Testing a 2-RDM bound against second-order perturbation theory: 8 electrons in 7 orbitals of the molecule C=C(N)F with its C1–C2 bond stretched to 2.55 Å

The molecule C₂H₄FN (SMILES C=C(N)F, with its heavy atoms numbered from the left), with its C1–C2 bond stretched from 1.32 to 2.55 Å. Bond lengths in Å: C2–N 1.37; N–H8 1.01. We keep 8 electrons in 7 localized RHF/6-31G orbitals, and freeze the other 24. Filled in the mean field: 1 = σ(C2–N), 2 = σ(N–H8), 3 = p(F), 4 = π(C2–N). Empty: 5 = π*(C2–N), 6 = σ*(N–H8), 7 = σ*(C2–N).

H = Σ h_pq E_pq + ½ Σ (pq|rs)(E_pq E_rs − δ_qr E_ps), where E_pq = a_p†a_q + b_p†b_q, and a and b annihilate up and down electrons. Our bounds are for this finite model, defined by these rounded integrals, with h_pq = h_qp, (pq|rs) = (qp|rs) = (rs|pq) and all others zero. Repulsion integrals under 15 were replaced by their mean field. All energies are in millihartree.
h11 = −4356, h22 = −3957, h33 = −2960, h44 = −3631, h55 = −2845, h66 = −2802, h77 = −3045, h12 = −206, h13 = 5, h14 = 24, h15 = 22, h16 = −61, h17 = 368, h23 = −4, h24 = 60, h25 = 23, h26 = −564, h27 = 44, h34 = −42, h35 = −60, h45 = 257, h46 = 30, h47 = 17, h56 = −16, h57 = −28, h67 = 21
(11|11) = 789, (11|22) = 486, (11|33) = 296, (11|44) = 561, (11|55) = 498, (11|66) = 453, (11|77) = 687, (22|22) = 762, (22|33) = 196, (22|44) = 521, (22|55) = 336, (22|66) = 679, (22|77) = 446, (33|33) = 849, (33|44) = 241, (33|55) = 372, (33|66) = 189, (33|77) = 330, (44|44) = 599, (44|55) = 402, (44|66) = 476, (44|77) = 506, (55|55) = 558, (55|66) = 311, (55|77) = 528, (66|66) = 669, (66|77) = 416, (77|77) = 669
(12|12) = 24, (14|14) = 62, (15|15) = 21, (16|16) = 23, (17|17) = 162, (24|24) = 41, (26|26) = 169, (27|27) = 21, (35|35) = 45, (45|45) = 82, (46|46) = 21, (47|47) = 26, (57|57) = 38, (67|67) = 18
(11|17) = −61, (11|26) = 127, (11|27) = −29, (11|35) = 40, (11|45) = −31, (11|47) = 20, (22|12) = 33, (22|16) = 30, (22|17) = −114, (22|25) = −23, (22|26) = 53, (22|35) = 24, (22|45) = −101, (22|46) = −15, (22|47) = −19, (22|57) = 23, (33|17) = 47, (33|26) = 27, (33|35) = −126, (33|45) = 46, (44|12) = 15, (44|14) = −24, (44|17) = −103, (44|24) = −21, (44|26) = 124, (44|35) = 29, (44|45) = −102, (44|57) = 15, (44|67) = 18, (55|14) = 21, (55|17) = 67, (55|26) = 60, (55|27) = −22, (55|35) = 39, (55|45) = 60, (55|47) = 16, (66|12) = 20, (66|16) = 23, (66|17) = −108, (66|25) = −19, (66|35) = 21, (66|45) = −90, (66|57) = 19, (77|14) = 15, (77|26) = 113, (77|27) = −25, (77|35) = 39, (77|47) = 16
(12|16) = 20, (12|17) = −15, (12|27) = −15, (14|17) = 19, (14|24) = 22, (14|45) = 22, (14|47) = −18, (14|57) = 31, (15|47) = 16, (15|57) = 17, (16|67) = −17, (17|26) = −53, (17|45) = 86, (24|25) = −17, (24|46) = 24, (26|45) = −40, (27|67) = 16

To see why a bound on the energy E of the lowest singlet is loose, we weaken the correlation. Let F = Σ ε_p n_p, where ε is the diagonal of the Fock matrix, and replace H by F + λ(H − F). Does the bound get the energy right to second order in λ, and which conditions make it do so? The variational 2-RDM (two-electron reduced density matrix) lower bound, or bootstrap, is a semidefinite program. Its unknowns are the one- and two-body moments (expectation values), and it minimizes ⟨H⟩ under conditions that the true state meets. The moments that it finds, the minimizer, need not be those of any state. They can be taken real, and averaged over spin rotations. We start with the sum rules ⟨N⟩ = 8, ⟨E_pq N⟩ = 8⟨E_pq⟩ and ⟨S²⟩ = 0, and with ⟨O†O⟩ ≥ 0 for every O that removes two electrons (the P condition), adds two (Q) or moves one (G). At each step we try further conditions, shortlist them by their results, and from that list keep the cheapest that gains at least nine tenths as much as the best, as λ → 0 when we aim at weak coupling and otherwise at λ = 1. But if we aim at weak coupling and some get the second order right, we keep the cheapest of those.

For orbital 1, say, α1 = a1†a1, β1 = b1†b1, α1′ = 1 − α1, n1 = E11, m1 = 2 − n1, S1 is its spin, and s1 and d1 project on single and double occupation. A configuration lists the number of electrons in each orbital. The upper bound comes from a trial state, here the lowest singlet eigenvector, at −17912.667. Its main configurations, with their weights rounded down, are 2222000 96.6%, 1221101 0.72%, 2022020 0.69%, 2220200 0.61%, 2221100 0.49%, 0222002 0.38%. Numbers are computed in floating point unless they are called proved. Proved bounds are rounded outwards. Unproved energies and gains can be off by 1 in their last digit, as we round them so that they add up. Working uses the printed numbers, an expectation value given without working uses the unrounded moments, and a 0 may be a small number rounded.

The ε_p = h_pp + Σ_i [2(pp|ii) − (pi|pi)], summed over filled i, are −967, −854, −645, −489, 223, 579 and 684. The mean-field determinant has ⟨H⟩ = −17859.
Second-order perturbation theory lowers the energy by λ² times the sum over excitations of a squared matrix element divided by the rise in F. That is 4(16² − 16·86 + 86²)/2363 ≈ 10.62 for 14→57, 169²/2866 ≈ 9.97 for 22→66, 162²/3302 ≈ 7.95 for 11→77, 82²/1424 ≈ 4.72 for 44→55, 4·53²/3084 ≈ 3.64 for 12→67, 4·40²/2145 ≈ 2.98 for 24→56, 45²/1736 ≈ 1.17 for 33→55, 26²/2346 ≈ 0.29 for 44→77 and 0.71 for the rest, which add up to 42.05.

At λ = 1, ½ and ¼, the lowest singlet's energy less the determinant's, divided by λ², is −53.667, −46.174 and −43.817. The gaps that P, Q and G leave, divided by λ², are 2.891, 1.473 and 1.141. Their limit as λ → 0 comes from another semidefinite program, for the first- and second-order changes in the moments, and is 0.998. It isn't zero, so P, Q and G get even the second-order energy wrong.

Step 1. We aim at weak coupling, and look at λ = ¼, with the lowest eigenvector there as the trial state. We show a few of the moments, rounded, in units of 10⁻⁵. We mostly pick ones that differ a lot from the trial state's, or that a test below depends on.
moment | meaning | trial state | minimizer
m1n6 | holes in σ(C2–N) times electrons in σ*(N–H8) | 9 | 40
m1n7 | holes in σ(C2–N) times electrons in σ*(C2–N) | 105 | 114
m2n6 | holes in σ(N–H8) times electrons in σ*(N–H8) | 117 | 128
n5n6 | electrons in π*(C2–N) times electrons in σ*(N–H8) | 9 | 48
n6n7 | electrons in σ*(N–H8) times electrons in σ*(C2–N) | 8 | 40
E72² | a pair from σ(N–H8) to σ*(C2–N) | −339 | −964
E76² | a pair from σ*(N–H8) to σ*(C2–N) | 12 | 30
Against the trial state, the minimizer changes the terms of H that move no electrons by +0.076. Among the others, it saves most on moving a pair from σ(N–H8) to σ*(C2–N) (−0.033), then a pair from π(C2–N) to σ*(N–H8) (−0.029), then a pair from σ(C2–N) to σ*(N–H8) (−0.025).
With K = n5 + n6 + n7 electrons excited, ⟨K(K − 1)⟩/⟨K⟩ would be 1 for double excitations alone. It is 1.00 in the trial state and 1.73 in the minimizer, whose excitations come in larger bunches.

To leading order, a double excitation's probability is the square of its amplitude, the moment that moves two electrons from given filled to given empty spin orbitals. So the sum of those squares, divided by half the number of excited electrons, should be at most 1 to that order. It is 0.994 in the trial state and 1.039 in the minimizer, which gets more amplitude than it pays for in excited electrons.

To find the numbered tests, we scan thousands of simple inequalities at the minimizer, and pick a few that it breaks, favouring short ones with a large estimated gain.

Erdahl's T1 condition is ⟨O†O + OO†⟩ ≥ 0 for any sum O of products of three annihilators. The three-body terms cancel.
(1) This tests the amplitude for moving a pair from σ*(N–H8) to σ*(C2–N) with the T1 operators u = a1a7b7, v = a1a5b5 and w = a1a6b6, writing (u,v) for ⟨u†v + vu†⟩.
(u,u) = ⟨α1α7β7 + α1′α7′β7′⟩ = ⟨α1′ − α1′α7 − α1′β7 + α7β7⟩ = 37 − 37 − 20 + 21 = 1
(v,v) = ⟨α1α5β5 + α1′α5′β5′⟩ = ⟨α1′ − α1′α5 − α1′β5 + α5β5⟩ = 37 − 11 − 13 + 29 = 42
(w,w) = ⟨α1α6β6 + α1′α6′β6′⟩ = ⟨α1′ − α1′α6 − α1′β6 + α6β6⟩ = 37 − 10 − 9 + 30 = 48
(u,v) = ⟨a7†b7†b5a5⟩ = 9
(u,w) = ⟨a7†b7†b6a6⟩ = 15
(v,w) = ⟨a6†b6†b5a5⟩ = 7
For O = 5u − v − w, (O,O) = 25(1) + 42 + 48 − 10(9) − 10(15) + 2(7) = −111, which is impossible. The trial state gives 33.

(2) X = α1′ + β2′ − β6 takes integer values, so X(X − 1) ≥ 0.
⟨½X(X − 1)⟩ = ⟨β6 + α1′β2′ − α1′β6 − β2′β6⟩ = 36 + 5 − 9 − 35 = −3, which is impossible. The trial state gives 0.7. Mixing in 3/3.7 ≈ 81% of the trial state would repair it, so alone it can close at most that much of the gap.

T2 is like T1, but for products of a creator followed by two annihilators. T2′ extends T2 by letting each of its two squares add its own single annihilators, on any of the same orbitals, to O. Braces limit O to some orbitals. Three sets in braces give the orbitals for each of O's three factors. Doublet or quartet limits O to that spin. Three-positivity is ⟨O†O⟩ ≥ 0 for every O with terms of degree one and three, with the three-body moments as new unknowns.
A condition's cost is its number of Lagrange multipliers: one for an equation or inequality, and r(r + 1)/2 for each spin block with r rows, which makes 3724 for P, Q and G.
Several candidates are chosen in advance, with each factor on all the filled or all the empty orbitals. They include two blocks of T2′ that we already expect, together, to get the second order right. To search for good orbitals for another condition, we estimate the gains of many choices at the λ that we look at, solve with up to three of the most promising, and list the best at that λ. Other candidates may just take the orbitals of a numbered test. In all we solve with 17 conditions, and list 12.
condition | cost | gap/λ² at 1 | at ½ | at ¼ | as λ → 0
(2) alone | 1 | 2.866 | 1.449 | 1.126 | 0.998
T1 on {1}{5,6,7}{5,6,7} | 51 | 2.714 | 1.329 | 1.005 | 0.867
quartet T1 | 630 | 2.446 | 1.297 | 1.060 | 0.951
T2 on {1,2,3,4}†{5,6,7}{5,6,7} | 744 | 2.891 | 1.473 | 1.141 | 0.998
T1 on {1,2,4,6,7} | 875 | 1.821 | 0.885 | 0.660 | 0.567
three-positivity on {2,6,7} | 1094 | 2.422 | 1.065 | 0.785 | 0.693
T2′ on {2,6,7}†{6,7}{1,2,6,7} | 1110 | 2.258 | 1.114 | 0.886 | 0.834
T1 on {1,2,3,4}{1,2,3,4}{5,6,7} | 1347 | 2.147 | 0.973 | 0.737 | 0.622
T2′ on {1,2,3,4}†{5,6,7}{5,6,7} | 1353 | 2.736 | 1.174 | 0.659 | 0.324
T2′ on {5,6,7}†{1,2,3,4}{1,2,3,4} | 2124 | 2.714 | 1.127 | 0.612 | 0.237
T2′ on {1,2,3,4}†{5,6,7}{5,6,7} plus T2′ on {5,6,7}†{1,2,3,4}{1,2,3,4} | 3477 | 2.597 | 0.997 | 0.472 | 0.000
T2 on {1,2,3,4}†{1,2,3,4}{5,6,7} | 5832 | 2.375 | 0.985 | 0.666 | 0.509
The cheapest that gets the second order right, to these digits, is T2′ on {1,2,3,4}†{5,6,7}{5,6,7} plus T2′ on {5,6,7}†{1,2,3,4}{1,2,3,4}. We keep T2′ on {1,2,3,4}†{5,6,7}{5,6,7} plus T2′ on {5,6,7}†{1,2,3,4}{1,2,3,4}.

Step 2. We aim at full strength, and look at λ = 1.
moment | meaning | trial state | minimizer
d7 | σ*(C2–N) doubly occupied | 426 | 498
m2n6 | holes in σ(N–H8) times electrons in σ*(N–H8) | 3144 | 3460
m4n6 | holes in π(C2–N) times electrons in σ*(N–H8) | 247 | 1165
n5n6 | electrons in π*(C2–N) times electrons in σ*(N–H8) | 198 | 1182
E71² | a pair from σ(C2–N) to σ*(C2–N) | −12381 | −12987
Against the trial state, the minimizer changes the terms of H that move no electrons by +5.10. Among the others, it saves most on moving a pair from σ(C2–N) to σ*(C2–N) (−0.98), then two electrons from σ(C2–N) and π(C2–N) to π*(C2–N) and σ*(C2–N) (−0.82), then a pair from π(C2–N) to π*(C2–N) (−0.79).
⟨K(K − 1)⟩/⟨K⟩ is 1.56, against 0.97 in the trial state.

(3) X = α2′ + α4′ − α6 takes integer values, so X(X − 1) ≥ 0.
⟨½X(X − 1)⟩ = ⟨α6 + α2′α4′ − α2′α6 − α4′α6⟩ = 960 + 229 − 919 − 313 = −43, which is impossible. The trial state gives 12.6.

(4) W = 2 S1·S7 + S5·S7 vanishes unless σ*(C2–N) has an unpaired electron. If only orbital 1 has one too, W ≥ −3/2, and if only 5 has, W ≥ −¾. If both have, W is ¾ in the quartet and −¾ ± ½√3 in the doublets. So, rounding down, W ≥ −(13/8) s7.
⟨(13/8) s7 + 2 S1·S7 + S5·S7⟩ = (13/8)(870) + 2(−613) + (−254) ≈ −66, which is impossible. The trial state gives 55.

We can ask that a few orbitals have a positive reduced density matrix, with only the electron numbers and spins that the other orbitals can complete. Its higher moments are new unknowns, shared with any other condition on those orbitals.
We solve with 13 conditions, and list 7.
condition | cost | gap/λ² at 1 | at ½ | at ¼ | as λ → 0
(3) for every choice of orbitals | 35 | 2.536 | 0.944 | 0.439 | 0.000
density matrix of {1,5,7} | 105 | 2.461 | 0.944 | 0.447 | 0.000
T2′ on {2,6,7} | 606 | 2.347 | 0.906 | 0.429 | 0.000
T1 on {1,2,3,4}{1,2,3,4}{5,6,7} | 1347 | 2.033 | 0.765 | 0.367 | 0.000
quartet T2 on {1,2,4,5,6,7}†{2,5,6,7}{4,5,6,7} | 1830 | 1.728 | 0.649 | 0.323 | 0.000
T2 on {1,4,5,6,7}†{2,6}{2,5,6,7} | 2155 | 2.016 | 0.758 | 0.361 | 0.000
T2 on {5,6,7}†{1,2,3,4}{5,6,7} | 3294 | 1.985 | 0.723 | 0.348 | 0.000
We keep quartet T2 on {1,2,4,5,6,7}†{2,5,6,7}{4,5,6,7}.

Step 3. We aim at full strength, and look at λ = 1.
moment | meaning | trial state | minimizer
m1n7 | holes in σ(C2–N) times electrons in σ*(C2–N) | 2470 | 2659
m2m3 | holes in σ(N–H8) times holes in p(F) | 3 | 287
m3n6 | holes in p(F) times electrons in σ*(N–H8) | 3 | 328
n6n7 | electrons in σ*(N–H8) times electrons in σ*(C2–N) | 148 | 480
E51E74 | electrons from σ(C2–N) to π*(C2–N) and from π(C2–N) to σ*(C2–N) | 4026 | 3564
Against the trial state, the minimizer changes the terms of H that move no electrons by +3.74. Among the others, it saves most on moving two electrons from σ(C2–N) and π(C2–N) to π*(C2–N) and σ*(C2–N) (−0.93), then an electron from π(C2–N) to π*(C2–N) (−0.62), then an electron from σ(C2–N) to σ*(C2–N) (−0.48).
⟨K(K − 1)⟩/⟨K⟩ is 1.19, against 0.97 in the trial state.

(5) This tests the amplitude for moving a pair from σ*(N–H8) to σ*(C2–N) with the T1 operators u = a1a7b7, v = a1a6b6 and w = a4b5a7.
(u,u) = ⟨α1α7β7 + α1′α7′β7′⟩ = ⟨α1′ − α1′α7 − α1′β7 + α7β7⟩ = 901 − 872 − 458 + 452 = 23
(v,v) = ⟨α1α6β6 + α1′α6′β6′⟩ = ⟨α1′ − α1′α6 − α1′β6 + α6β6⟩ = 901 − 80 − 71 + 808 = 1558
(w,w) = ⟨α4β5α7 + α4′β5′α7′⟩ = ⟨α4′ − α4′β5 − α4′α7 + β5α7⟩ = 1537 − 777 − 213 + 339 = 886
(u,v) = ⟨a7†b7†b6a6⟩ = 218
(u,w) = ⟨−a1†b7†b5a4⟩ = 163
(v,w) = 0
For O = 6u − v − w, (O,O) = 36(23) + 1558 + 886 − 12(218) − 12(163) + 2(0) = −1300, which is impossible. The trial state gives 1174.

(6) This tests the amplitude for moving a pair from σ*(N–H8) to σ*(C2–N) with the T2 operators u = b6†a1a7, v = b6†a4a5 and w = b7†a1a6.
(u,u) = ⟨α1β6′α7 + α1′β6α7′⟩ = ⟨α7 + α1′β6 − α1′α7 − β6α7⟩ = 915 + 71 − 872 − 117 = −3, which is already impossible
(v,v) = ⟨α4α5β6′ + α4′α5′β6⟩ = ⟨α5 − α4′α5 + α4′β6 − α5β6⟩ = 1574 − 1447 + 123 − 117 = 133
(w,w) = ⟨α1α6β7′ + α1′α6′β7⟩ = ⟨α6 − α1′α6 + α1′β7 − α6β7⟩ = 949 − 80 + 458 − 117 = 1210
(u,v) = ⟨a1†a7†a5a4⟩ = −45
(u,w) = ⟨−a7†b7†b6a6⟩ = −218
(v,w) = 0
For O = 7u + 2v + w, (O,O) = 49(−3) + 4(133) + 1210 + 28(−45) + 14(−218) + 4(0) = −2717, which is impossible. The trial state gives 2073. So alone it can close at most 2717/4790 ≈ 57% of the gap.

We solve with 10 conditions, and list 7.
condition | cost | gap/λ² at 1 | at ½ | at ¼ | as λ → 0
(6) alone | 1 | 1.700 | 0.630 | 0.316 | 0.000
(5) with any coefficients | 6 | 1.651 | 0.580 | 0.284 | 0.000
quartet T1 | 630 | 1.526 | 0.590 | 0.301 | 0.000
three-positivity on {1,4,7} | 1094 | 1.676 | 0.594 | 0.294 | 0.000
T1 on {1,2,3,4}{1,2,3,4}{5,6,7} | 1347 | 1.563 | 0.516 | 0.259 | 0.000
quartet T2 on {1,2,4,5,6,7}†{1,4,5,7}{3,4,5,7} | 1830 | 1.383 | 0.458 | 0.227 | 0.000
T2 on {1,2,3,4}†{1,2,3,4}{5,6,7} | 5832 | 1.603 | 0.571 | 0.274 | 0.000
We keep quartet T2 on {1,2,4,5,6,7}†{1,4,5,7}{3,4,5,7}.

Step 4. We aim at full strength, and look at λ = 1. The unit is now 10⁻⁴.
moment | meaning | trial state | minimizer
m2m3 | holes in σ(N–H8) times holes in p(F) | 0 | 22
m3n6 | holes in p(F) times electrons in σ*(N–H8) | 0 | 27
n5n6 | electrons in π*(C2–N) times electrons in σ*(N–H8) | 20 | 48
E71² | a pair from σ(C2–N) to σ*(C2–N) | −1238 | −1270
E51E74 | electrons from σ(C2–N) to π*(C2–N) and from π(C2–N) to σ*(C2–N) | 403 | 368
Against the trial state, the minimizer changes the terms of H that move no electrons by +3.11. Among the others, it saves most on moving a pair from σ(C2–N) to σ*(C2–N) (−0.51), then two electrons from σ(C2–N) and π(C2–N) to π*(C2–N) and σ*(C2–N) (−0.51), then a pair from π(C2–N) to π*(C2–N) (−0.43).
⟨K(K − 1)⟩/⟨K⟩ is 1.14, against 0.97 in the trial state.

We solve with 9 conditions, and list 5.
condition | cost | gap/λ² at 1 | at ½ | at ¼ | as λ → 0
T2 on {5,6,7}†{1,2,3,4}{5,6,7} | 3294 | 1.303 | 0.437 | 0.221 | 0.000
quartet T2 on {1,2,4,5,6,7} | 4095 | 0.946 | 0.358 | 0.199 | 0.000
quartet T2 on {2,4,5,6,7}†{1,3,4,5,6,7}{2,3,4,5,6,7} | 5565 | 1.036 | 0.393 | 0.209 | 0.000
doublet T2 on {1,2,4,6,7}†{2,6,7}{1,2,5,6,7} | 5565 | 1.137 | 0.391 | 0.203 | 0.000
T2 on {1,2,3,4}†{1,2,3,4}{5,6,7} | 5832 | 1.340 | 0.443 | 0.221 | 0.000
We keep quartet T2 on {1,2,4,5,6,7}.

At λ = 1 the gap is now 0.946, and the error in the second-order energy has gone from 0.998 to 0.000. Leaving out each addition in turn would lose 0.014, 0.000, 0.012 and 0.437 at λ = 1. For comparison, P, Q and G would leave 0.876 with all of T1 at a cost of 6958, or 0.124 with all of T2′ at a cost of 74781.

For the conditions that we kept, the Lagrange multipliers write H as a constant plus terms with nonnegative expectation values (a sum-of-squares certificate, too long to print). Rounding them and the trial state, checking in exact arithmetic and rounding the result outwards proves −17913.613 ≤ E ≤ −17912.666.
Evaluating the certificate in the trial state shows where the remaining gap is, rounded so as to add up: 0.023 in P, 0.068 in Q, 0.458 in G, 0.025 in T2′ on {1,2,3,4}†{5,6,7}{5,6,7} plus T2′ on {5,6,7}†{1,2,3,4}{1,2,3,4}, 0.033 in quartet T2 on {1,2,4,5,6,7}†{1,4,5,7}{3,4,5,7} and 0.339 in quartet T2 on {1,2,4,5,6,7}. The other condition has under 0.001.